Frustrating spins 1 on a 7-site fragment of the face-centred cubic lattice

All 7 sites have spin s = 1. H = Σ J Sᵢ·Sⱼ over 10 bonds:
J = 1 on 1–2, 1–4, 3–5, 3–6, 4–7, 6–7
J = x on 1–3, 2–4, 4–6, 5–6
As x rises from 0, bound the first point x* at which the ground state's total spin changes.

Bounds are rounded outwards (lower ones down, upper ones up), and the intercepts and slopes of the states' lines are rounded up. Percentages come from the printed bounds.

Write H = A + xB. For x ≤ 0, Lieb–Mattis applies to the sublattices {1,3,7} and {2,4,5,6}, of spins 3×1 = 3 and 4×1 = 4, so S = 1. Let E be the lowest energy with S = 1, and F that of the other 7 sectors. Certified diagonalization (<0.1 s) gives, at x = 0:
S | multiplets | energy ≥ | slope ⟨B⟩ ≤
0 | 36 | −8.304 | 1.902
1 | 91 | −8.635 | 3.033
2 | 105 | −7.524 | 3.101
3 | 84 | −5.903 | 3.092
4 | 49 | −3.748 | 3.235
The 3 sectors left out have energy ≥ −1.075.

Split B into solvable pieces, with S(…) summing spins:
  0.5 S₄·S(2,6) ≥ −0.5×1×(2 + 1) = −1.5; likewise S₆·S(4,5)
  S₁·S₃ ≥ −1×(1 + 1) = −2
  0.5 S₂·S₄ ≥ −0.5×1×(1 + 1) = −1; likewise S₅·S₆
Pairs in several pieces get their full J: 2×0.5 = 1 on 2–4, 4–6 (and pairs equivalent by symmetry). So B ≥ −2×1.5 − 2 − 2×1 = −7. By Weyl, F ≥ −8.304 − 7x while E's state at x = 0 gives E ≤ −8.634 + 3.033x, so x* ≥ 0.33/10.033 ≥ 0.0328.

E and F are concave, so they lie above their chords and below their states' lines ⟨A⟩ + x⟨B⟩. The spin holds while one of E's lines is under F's chords, and has changed once one of F's lines is under E's chords. A coarse scan first finds the spin changed at x = 0.5, so start there.
x = 0.5: E ≥ −7.495 with line −7.916 + 0.844x, and F ≥ −7.652 (S = 0) with line −7.956 + 0.61x.
  −8.634 + 3.033x minus F's chord is −0.33 at 0 and 0.5345 at 0.5, so x* ≥ 0.5×0.33/0.8645 ≥ 0.19.
  −7.956 + 0.61x minus E's chord is 0.679 at 0 and −0.156 at 0.5, so x* ≤ 0.5×0.679/0.835 ≤ 0.41.
x = 0.3: E ≥ −7.825 with line −8.497 + 2.243x, and F ≥ −7.834 (S = 0) with line −8.192 + 1.195x.
  −8.497 + 2.243x minus F's chord is −0.193 at 0 and 0.0099 at 0.3, so x* ≥ 0.3×0.193/0.2029 ≥ 0.2853.
  −8.192 + 1.195x minus E's chord is 0.443 at 0 and −0.0085 at 0.3, so x* ≤ 0.3×0.443/0.4515 ≤ 0.2944.
x = 0.29: E ≥ −7.8477 with line −8.5099 + 2.284x, and F ≥ −7.846 (S = 0) with line −8.2001 + 1.2214x.
  [0, 0.29] is safe: at worst, at 0.29, −7.847 < −7.846.
  −8.5099 + 2.284x minus F's chord is −0.00154 at 0.29 and 0.0093 at 0.3, so x* ≥ 0.29 + 0.01×0.00154/0.01084 ≥ 0.2914.
  −8.2001 + 1.2214x minus E's chord is 0.001806 at 0.29 and −0.00868 at 0.3, so x* ≤ 0.29 + 0.01×0.001806/0.010486 ≤ 0.2918.

So 0.2914 ≤ x* ≤ 0.2918. The width is 0.14% of the lower end, and Weyl's bound reached 11% of that end. To first order in x, S = 0 would cross at (−8.304 + 8.635)/(3.033 − 1.902) ≈ 0.293. Classical spins start to cant near 0.177. Further diagonalization finds a ground state with S = 0 at x = 0.293, 0.5 and 1; S = 1 at x = 1.5, 2, 3, 5 and 10.